The best order of 8 unequal line charges in a linear harmonic trap

8 classical particles move on the x axis: 6 of kind A (charge q = 1, trap energy 0.5x²) and 2 of kind B (charge q = 3, trap energy 1.5x² − 0.3x). A pair at distance r adds −qq′ ln r. Find the order in the ground state, and enclose its energy E₀.

Bounds, including the cost of other orders, are rounded outwards (lower ones down, upper ones up), and the closest rival's energy down and its slack up. Percentages come from the printed bounds.

In a fixed order each pair energy is convex in x′ − x, so it lies above its tangent at trial positions, a constant force qq′/r. The particles then decouple. With G the net force on one from the others and the linear term, minimizing kx²/2 − Gx, where k = q, gives E ≥ E_trial − Σ (kx − G)²/(2k) for that whole order. Take AAAAAABB at −3.84, −2.96, −2.21, −1.51, −0.83, −0.15, 1.05, 2.98. For each later particle, a row gives the distance, the pair energy and the force on that particle.
A₁ | 0.88, 0.1278, 1.1364 | 1.63, −0.4886, 0.6135 | 2.33, −0.8459, 0.4292 | 3.01, −1.1019, 0.3322 | 3.69, −1.3056, 0.271 | 4.89, −4.7616, 0.6135 | 6.82, −5.7596, 0.4399
A₂ | 0.75, 0.2877, 1.3333 | 1.45, −0.3716, 0.6897 | 2.13, −0.7561, 0.4695 | 2.81, −1.0332, 0.3559 | 4.01, −4.1664, 0.7481 | 5.94, −5.3451, 0.5051
A₃ | 0.7, 0.3567, 1.4286 | 1.38, −0.3221, 0.7246 | 2.06, −0.7227, 0.4854 | 3.26, −3.5452, 0.9202 | 5.19, −4.9402, 0.578
A₄ | 0.68, 0.3857, 1.4706 | 1.36, −0.3075, 0.7353 | 2.56, −2.82, 1.1719 | 4.49, −4.5056, 0.6682
A₅ | 0.68, 0.3857, 1.4706 | 1.88, −1.8938, 1.5957 | 3.81, −4.0129, 0.7874
A₆ | 1.2, −0.547, 2.5 | 3.13, −3.4231, 0.9585
B₇ | 1.93, −5.9177, 4.6632
particle | G | kx | slack
A₁ | −3.8357 | −3.84 | 9.2×10⁻⁶
A₂ | −2.9652 | −2.96 | 1.4×10⁻⁵
A₃ | −2.19 | −2.21 | 0.00020
A₄ | −1.4985 | −1.51 | 6.6×10⁻⁵
A₅ | −0.8568 | −0.83 | 0.00036
A₆ | −0.1403 | −0.15 | 4.7×10⁻⁵
B₇ | 3.1862 | 3.15 | 0.00022
B₈ | 8.9003 | 8.94 | 0.00026
The rows' pair energies sum to −14.1354 − 11.3847 − 9.1735 − 7.2474 − 5.521 − 3.9701 − 5.9177, and the trap adds 29.4568. The minimum for AAAAAABB is therefore in [−27.8942, −27.8929].

trial for AAAAAABB | lower | upper | gap/(Σ_pairs qq′)
equal spacing 1 from −4.4, matched to the equilibrium | −43 | −23 | 33%
equilibrium rounded to 0.1 | −27.958 | −27.873 | 0.14%
equilibrium rounded to 0.01 | −27.8942 | −27.8929 | 0.0022%
equilibrium rounded to 0.001 | −27.893225 | −27.893209 | 2.7×10⁻⁵%
Here Σ_pairs qq′ = 60.

The closest rival, AAAAABBA, taken at −3.83, −2.94, −2.19, −1.48, −0.78, 0.43, 2.26, 3.76, has the unbalanced forces 0.015, −0.034, 0.028, 0.007, 0.022, −0.019, −0.029, 0.001, so it can't go below its energy less its slack, −27.8772 − 0.0016 = −27.8788. Certifying all 28 orders at their equilibria, in interval arithmetic, took 0.07 s. The table has the lowest 14 and the highest two.
rank | order | spacings | E, at least
1 | AAAAAABB | 0.88, 0.75, 0.70, 0.68, 0.68, 1.20, 1.92 | −27.893213
2 | AAAAABBA | 0.88, 0.76, 0.71, 0.70, 1.20, 1.83, 1.50 | −27.8775
3 | AAAAABAB | 0.88, 0.76, 0.71, 0.70, 1.19, 1.23, 1.36 | −27.8156
4 | AAAABABA | 0.89, 0.77, 0.73, 1.22, 1.20, 1.28, 1.49 | −27.753
5 | AAAABBAA | 0.89, 0.77, 0.73, 1.23, 1.78, 1.32, 0.92 | −27.681
6 | AAAABAAB | 0.89, 0.77, 0.73, 1.21, 1.17, 0.73, 1.33 | −27.654
7 | AAABAABA | 0.90, 0.79, 1.26, 1.16, 0.71, 1.25, 1.49 | −27.540
8 | AAABABAA | 0.90, 0.79, 1.27, 1.20, 1.24, 1.31, 0.91 | −27.505
9 | AAABAAAB | 0.90, 0.79, 1.26, 1.15, 0.69, 0.71, 1.32 | −27.429
10 | AAABBAAA | 0.90, 0.80, 1.28, 1.76, 1.23, 0.78, 0.89 | −27.360
11 | AABAAABA | 0.92, 1.35, 1.17, 0.68, 0.69, 1.24, 1.49 | −27.253
12 | AABAABAA | 0.93, 1.35, 1.18, 0.70, 1.21, 1.31, 0.91 | −27.230
13 | AABAAAAB | 0.92, 1.35, 1.16, 0.67, 0.67, 0.70, 1.31 | −27.136
14 | AABABAAA | 0.93, 1.36, 1.21, 1.22, 1.22, 0.78, 0.89 | −27.122
27 | BABAAAAA | 1.31, 1.25, 1.15, 0.69, 0.70, 0.75, 0.88 | −25.86
28 | BBAAAAAA | 1.90, 1.15, 0.67, 0.67, 0.69, 0.75, 0.87 | −25.57
The first equilibrium's energy is at most −27.893212. So −27.893213 ≤ E₀ ≤ −27.893212, and the ground state is AAAAAABB. Any other order costs at least 0.015 more, about 0.025% of Σ_pairs qq′.